Four electrons in a harmonic trap with a barrier, in one dimension

Four electrons (ħ = m = 1) move in the continuum on the whole line, in the potential v(x) = 0.125x² + 3 exp(−(x − 0.25)²). They have the softened Coulomb repulsion w(r) = 1/√(r² + 0.25). E is the lowest singlet, and E′ the lowest triplet.

Bounds, including those on orbital energies and Onsager's cost, are rounded outwards (lower ones down, upper ones up). Gaps and the percentage recovered come from the printed numbers.

Cutting the line at ±8 with Neumann conditions can only lower E, and v ≥ 8.000 outside. With one, two, three or four electrons out there, their repulsion dropped and the rest bounded as below, the energy is at least 4.768 + 8.000 = 12.768, 2.445 + 2 × 8.000 = 18.445, 0.967 + 3 × 8.000 = 24.967 or 4 × 8.000 = 32.000. So a lower bound for |x| < 8 holds on the whole line, up to 12.768.

Inside the cuts, orbitals 1 to 6 have energies of at least 0.967, 1.226, 1.928, 2.249, 2.798, 3.182. Dropping w gives E ≥ 2 × 0.967 + 2 × 1.226 = 4.386.

Onsager: w is positive definite, so the four electrons with countercharges 0.8, 0.9, 0.8 and 0.8 at −2.75, −1.5, 1.75 and 3 have energy ≥ 0, self-terms included. In place of their repulsion, v gains 0.8w(|x + 2.75|) + 0.9w(|x + 1.5|) + 0.8w(|x − 1.75|) + 0.8w(|x − 3|), at a cost of ½(4 + 0.8² + 0.9² + 0.8² + 0.8²)w(0) + 1.36w(1.25) + 0.72w(3.25) + 1.36w(4.5) + 0.64w(5.75) ≤ 8.371. The new levels inside the cuts give E ≥ 2 × 3.361 + 2 × 3.541 − 8.371 = 5.433, recovering 32% of w's effect (about 3.23).

A preliminary trial state gives E ≤ 7.63. Bazley's inequality w ≥ P[P(w + c)⁻¹P]⁻¹P − c holds for any projection P and shift c > 0. If P keeps the orbital products with energy under the cutoff 7.63 + 6c, all others stay at or above 7.63, and a finite matrix gives the bound. Projected singly, the pairs in the orbitals (1,1,2,2), even or odd under exchange, would trade means for harmonic means:
pair | number | ⟨w⟩ | 1/⟨1/(w + 0.2)⟩ − 0.2
(1,1) even | 1 | 1.225 | 1.034
(1,2) odd | 3 | 0.260 − 0.004 ≈ 0.256 | 0.246
(1,2) even | 1 | 0.260 + 0.004 ≈ 0.264 | 0.249
(2,2) even | 1 | 1.237 | 1.045
First order is about 4.386 + 1.225 + 3 × 0.256 + 0.264 + 1.237 ≈ 7.880. The cutoff 8.83 keeps 105 singlets and gives 7.575. The best trial state's main configurations in the first eight orbitals have these uncertified weights.
orbitals | energy | in that matrix's lowest state | in the best trial state
(1,1,2,2) | 2 × 0.967 + 2 × 1.226 = 4.386 | 0.8357 | 0.8131
(1,2,2,3) | 0.967 + 2 × 1.226 + 1.928 = 5.347 | 0.0472 | 0.0493
(1,1,2,4) | 2 × 0.967 + 1.226 + 2.249 = 5.409 | 0.0382 | 0.0397
(1,2,2,5) | 0.967 + 2 × 1.226 + 2.798 = 6.217 | 0.0185 | 0.0220
(2,2,3,3) | 2 × 1.226 + 2 × 1.928 = 6.308 | 0.0159 | 0.0186
(1,1,2,6) | 2 × 0.967 + 1.226 + 3.182 = 6.342 | 0.0143 | 0.0172
(1,1,4,4) | 2 × 0.967 + 2 × 2.249 = 6.432 | 0.0130 | 0.0154
all others | – | 0.0172 | 0.0247

Rayleigh–Ritz with walls at ±8 gives upper bounds, and gaps are relative to w's effect, 3.23.
c | cutoff | Neumann states | lower | upper | gap | time
0.2 | 8.83 | 105 | 7.575 | 7.629 | 1.7% | 90 ms
0.5 | 10.63 | 294 | 7.599 | 7.623 | 0.74% | 0.17 s
1 | 13.63 | 1063 | 7.6114 | 7.6192 | 0.24% | 0.96 s
So 7.6114 ≤ E ≤ 7.6192. The trial state has ⟨Σw⟩ ≈ 2.93 and largest natural occupations 1.943, 1.934, 0.062, 0.053.

The same method encloses the other states.
state | bound without w (inside the cuts) | main orbitals and weight | lower | upper | minus E
lowest triplet | 5.088 | (1,2,2,3), 84% | 8.0703 | 8.0763 | [0.4511, 0.4649]
lowest quintet | 6.370 | (1,2,3,4), 90% | 8.5868 | 8.5885 | [0.9676, 0.9771]
The ratio of the quintet's excitation energy to the triplet's lies in [2.081, 2.167].

Other repulsions give:
w | E | E′ − E
0.1/√(r² + 0.25) | [4.73556, 4.73620] | [0.70571, 0.70695]
0.25/√(r² + 0.25) | [5.2452, 5.2480] | [0.7080, 0.7133]
0.5/√(r² + 0.25) | [6.0688, 6.0750] | [0.6729, 0.6885]
1.5/√(r² + 0.25) | [8.989, 9.004] | [0.265, 0.301]